He⁺ in a harmonic well and in an electric field of 0.2, m = 1: finding a lower bound with a short, complete proof

An electron moves at distance r from a nucleus of charge 2 fixed at the origin. A harmonic trap centred on the origin has frequency 0.5 along z and 0 across. An electric field of 0.2 is parallel to z. E is the lowest level with angular momentum 1 about the z axis. In atomic units
  H = −∇²/2 + V, with V = −2/r + z/5 + z²/8.
A large variational calculation gives a computed E, which guides the searches but is not used in the proofs. The task is to prove a lower bound without a basis set, and to find an upper bound.

The configurations are |z| ≤ r. The lowest state is unique and has no nodes beyond those that its symmetry forces, so it is χ times a function of r and z, where χ = x + iy. As ∇²χ = 0, ∇²(χf) = χΔf, where Δf = ∇²f + 2∇χ·∇f/χ. Then
  |∇r|² = 1, |∇z|² = 1, ∇r·∇z = z/r, Δr = 4/r, Δz = 0.

The local energy of φ = χ exp(−S) is
  W = Hφ/φ = V + ΔS/2 − |∇S|²/2.
For any state ψ of this form, integration by parts gives ⟨ψ|H − W|ψ⟩ = ∫|∇ψ − ψ∇φ/φ|²/2 ≥ 0, so E ≥ inf W (Barta's inequality). Here S must be finite inside the region. It may have cusps, but no kink across a surface, which would add a delta function to W. To be checked by hand, the proof must be short, so allow at most 25 terms in the numerator of W minus a constant, as one fraction in r and z. Limits are for ε → 0⁺. Proved bounds are rounded outwards.

A beam search adds simple terms to S one at a time, within that limit, with constants sized from the variational calculation. At each step it keeps up to three forms of S, judged by their gap to the computed E and the length of the numerator, and in all it tries about 70. The steps below retrace the start of the winning form, and show in hindsight that all but the last fall short of the final bound. Each new term is compared with others that are picked afterwards, from those that do clearly worse, or from the best few of those that are too long for the search.

Start with S = αr + βz, for which
  W = 2(α − 1)/r − α²/2 − β²/2 − αβz/r + z/5 + z²/8.
A search over simple configurations finds a few that bound inf W from above.
  At r = ε, z = −ε (at the origin, along −z), εW tends to C₁ = 2α − 2, which must not be negative.
  At r = 1/ε + 1, z = −1 (far away, at 90° to +z), W tends to W₁ = −α²/2 − β²/2 − 3/40.
So inf W ≤ W₁ + C₁/2 = −α²/2 − β²/2 + α − 43/40 = −23/40 − (α − 1)²/2 − β²/2. Whatever the coefficients, that is at most −0.57.

Some candidates for a term γf, with all the coefficients optimized (computed):
  f | terms in the numerator | best γ | inf W
  ln(1 + r + z) | 16 | 0.073 | −0.561
  z² | 6 | 0.080 | −0.516
  1/(3 + r − z) | 31 | −0.52 | −0.551
The winning form has f = z², for which Δf = 2, so that S = αr + βz + γz².
The winning form has two more terms, z²/(1 + r) and z/(1 + r), which raise inf W to about −0.445 (computed). But no short proof is found beyond this step, so stop here.
This step's optimum has α ≈ 1.02, β ≈ 0.161 and γ ≈ 0.0796. To leave room to round the coefficients, aim for E ≥ −0.53.

Round the coefficients to fractions one at a time, optimizing the rest again. Repeat with larger denominators, and keep the shortest proof found. With S = 203r/200 + 4z/25 + 2z²/25,
  ∂S/∂r = 203/200
  ∂S/∂z = 4/25 + 4z/25
  ΔS = 203/(50r) + 4/25
Multiply W + 0.53 by D = 80000r, which is positive, one part at a time:
  D(V + 0.53) = −160000 + 42400r + 16000rz + 10000rz²
  DΔS/2 = 162400 + 6400r
  D|∇S|²/2 = 41209r + 12992z(1 + z) + 1024r(1 + z)²
    = 42233r + 12992z + 2048rz + 12992z² + 1024rz²
  N = D(W + 0.53) = 2400 + 6567r − 12992z + 13952rz − 12992z² + 8976rz²
First put r = v + w and z = v, with v ≥ 0 and w ≥ 0. Then
  N = 2400 − 6425v + 6567w + 960v² + 13952vw + 8976v³ + 8976v²w
Rounding each coefficient down gives N ≥ 20Q, where
  Q = 120 − 325v + 325w + 48v² + 650vw + 445v³ + 445v²w = 40(3 − 5v)²/3 + 73v(1 − 2v)² + 2v + 325w + 20v²/3 + 650vw + 153v³ + 445v²w
For the remaining configurations put r = v + w and z = −v, with v ≥ 0 and w ≥ 0. Then
  N = 2400 + 19559v + 6567w − 26944v² − 13952vw + 8976v³ + 8976v²w
Rounding each coefficient down gives N ≥ 10Q, where
  Q = 240 + 1950v + 656w − 2700v² − 1400vw + 897v³ + 897v²w = 30v(3 − 2v)² + 30v(8 − 5v)² + 35w(4 − 5v)² + 60(2 − v)² + 96w + 27v³ + 22v²w
In the final forms, every term is a product of squares and of factors that are nonnegative in the allowed ranges, so W ≥ −0.53 everywhere, and E ≥ −0.53.

For an upper bound, try ψ = χP exp(−S), with S = αr and P a polynomial. With the parameters optimized (computed), a constant polynomial gives −0.350. Add up to three more terms, one at a time, for as long as each closes at least 5% of the gap to the computed E and leaves the working short.
For the first of them, eight candidates are tried. The best, and a few of those that do clearly worse, would give:
  r³: −0.355
  z²: −0.375
  rz: −0.385
  z: −0.400
  rz²: −0.367
Keep z.
The other seven are tried for the next term, and are listed in the same way:
  r²: −0.400
  z²: −0.410
  rz: −0.401
  r³: −0.401
Keep z².
The other six are tried for the next term, and are listed in the same way:
  rz²: −0.411
  r²z: −0.415
  rz: −0.415
  r³: −0.411
  r: −0.416
Keep r.

Take S = 4r/3 and P = 13 − 6z − 2z² + 7r. By the variational principle E ≤ ⟨WP² + |∇P|²/2⟩/⟨P²⟩, where ⟨X⟩ is the mean of X with weight |χ|² exp(−2S). Here
  W = V + ΔS/2 − |∇S|²/2 = 2/(3r) − 8/9 + z/5 + z²/8
  P² = 169 + 182r − 156z + 49r² − 84rz − 16z² − 28rz² + 24z³ + 4z⁴
  |∇P|²/2 = 85/2 − 42z/r − 28z²/r + 24z + 8z²
Averaged over directions with weight |χ|², z → 0, z² → r²/5, z³ → 0, z⁴ → 3r⁴/35, z⁵ → 0 and z⁶ → r⁶/21. The radial integral has the weight r⁴, with r from 0 to ∞. Every integrand is then a polynomial times an exponential, and ∫rⁿ exp(−kr) = n!/kⁿ⁺¹.
With the exact means, ⟨P²⟩ = 20891/32 and ⟨WP² + |∇P|²/2⟩ ≈ −271.4, which proves E ≤ −0.415.

Together, −0.53 ≤ E ≤ −0.415, a window of 0.115.